Ground state of 20 particles with the Riesz repulsion 1/r² on an open cylinder

20 identical classical particles lie on the cylinder ρ = 1, 0 ≤ z ≤ 4 (ρ is the distance from the z axis). Each of the 190 pairs adds v = 1/r², with r the straight-line distance. Enclose the lowest energy E₀ over all configurations.

Bounds are rounded outwards (lower ones down, upper ones up). Gaps come from the printed bounds.

The tangent in r² at r = 3.24 gives v ≥ 0.19051 − 0.0090745r² (rounded outwards). All points lie in a ball of squared radius 5, so Σ_pairs r² ≤ 2000, and E₀ ≥ 18.0. A regular 20-gon at ρ = 1 has the distances 0.313, 0.618, 0.908, 1.176, 1.414, 1.618, 1.782, 1.902, 1.975, 2. Unrounded, they give v = 10.2, 2.62, 1.21, 0.724, 0.500, 0.382, 0.315, 0.276, 0.256, 0.250, so E₀ ≤ 333.

The best of 600 numerical descents (point group D2), with its particles grouped by place on the meridian, and with distances and energies from the unrounded positions:
particles | ρ | z | azimuths φ (°) | nearest r | Σv within
6 | 1 | 0 | 0 60 120 180 240 300 | 0.997 | 8.750
4 | 1 | 1.37 to 1.38 | 54 145 234 325 | 1.39 to 1.41 | 2.500
4 | 1 | 2.62 to 2.63 | 9 100 189 280 | 1.39 to 1.41 | 2.500
6 | 1 | 4 | 35 94 154 215 274 334 | 0.997 | 8.750
Pairs between rows add 7.180 (1 with 2), 2.773 (1 with 3), 2.012 (1 with 4), 5.348 (2 with 3), 2.773 (2 with 4), 7.180 (3 with 4). The total, verified and rounded up, gives E₀ ≤ 49.77.

Let K(x, x′) = Σ_m K_m(s, s′) cos m(φ − φ′), s being the place on the meridian. If each K_m is a positive semidefinite form in a few functions of s, then Σ_ij K, with i = j included, is a sum of squares. Subtracting it and sharing the one-body terms among the pairs gives E₀ ≥ 190 min [v − 2K(x, x′) + W(x) + W(x′)] with W = −K(x, x)/19. With functions adapted to the trial configuration above, a semidefinite program picks K at sampled positions, and the minimum is then bounded rigorously on small cells that cover all positions. Its dual, the relaxed optimum, is a pair distribution that no configuration need have. The table gives its (uncertified) particle count and mean z in zones cut midway between the rows above. Gaps are relative to 20a|v′(a)| = 40.1, with a = 0.999 the median nearest distance.
functions for m = 0, 1, … | relaxed optimum | lower bound | gap | seconds
5 3 1 | 7.22 at 0.01, 2.9 at 1.49, 2.63 at 2.55, 7.25 at 3.99 | 39.2 | 26% | 5.7
6 4 4 1 | 6.41 at ≈0, 3.79 at 1.5, 3.41 at 2.57, 6.39 at 4 | 45.70 | 10% | 6.4
8 6 6 5 3 | 5.84 at ≈0, 4.17 at 1.36, 4.15 at 2.64, 5.84 at 4 | 49.06 | 1.8% | 8.7
10 9 9 8 7 5 4 | 5.66 at ≈0, 4.34 at 1.34, 4.33 at 2.66, 5.67 at 4 | 49.57 | 0.50% | 14
13 12 11 11 10 9 7 6 3 | 5.68 at ≈0, 4.33 at 1.34, 4.32 at 2.66, 5.67 at 4 | 49.59 | 0.45% | 24

A harmonic costs nothing on a thin ring where its own sum vanishes. On the trial's first row of 6, the unrounded angles give Σ_ij cos m(φ − φ′) = 0, 0.0005, 0, 0.002, 0, 35.99, 0, 0.01 for m = 1 to 8. Of the best kernel's gap of 0.18 (with shares from unrounded values), 59% is the trial's Σ_ij K, led by m = 0 (55%) and m = 4 (3%). Passing from sampled positions to whole cells loses 12%, and the rest is pairs above the minimum.

The number n of particles with 0.625 < z < 3.375 is 8 in the trial and 8.65 in the best kernel's relaxed optimum. Once n is fixed, pairs with two, one or no particles there can have separate minima. For n = 8 a new kernel gives 28 × 0.22539 + 96 × 0.25415 + 66 × 0.2867 ≥ 49.63. One more kernel is made for n = 0 to 7 together and one for n = 9 to 20 together (36 s in all), and each n takes the best bound from any kernel, the earlier ones included:
n | E, at least
0 to 5 | 51.59
6 | 50.91
7 | 50.24
8 | 49.63
9 | 49.62
10 | 49.86
11 to 20 | 50.10
Bounds above 49.77 rule out all but n = 8 and 9 for a ground state. In all, 49.62 ≤ E₀ ≤ 49.77, a gap of 0.37% against the tangent's 79%.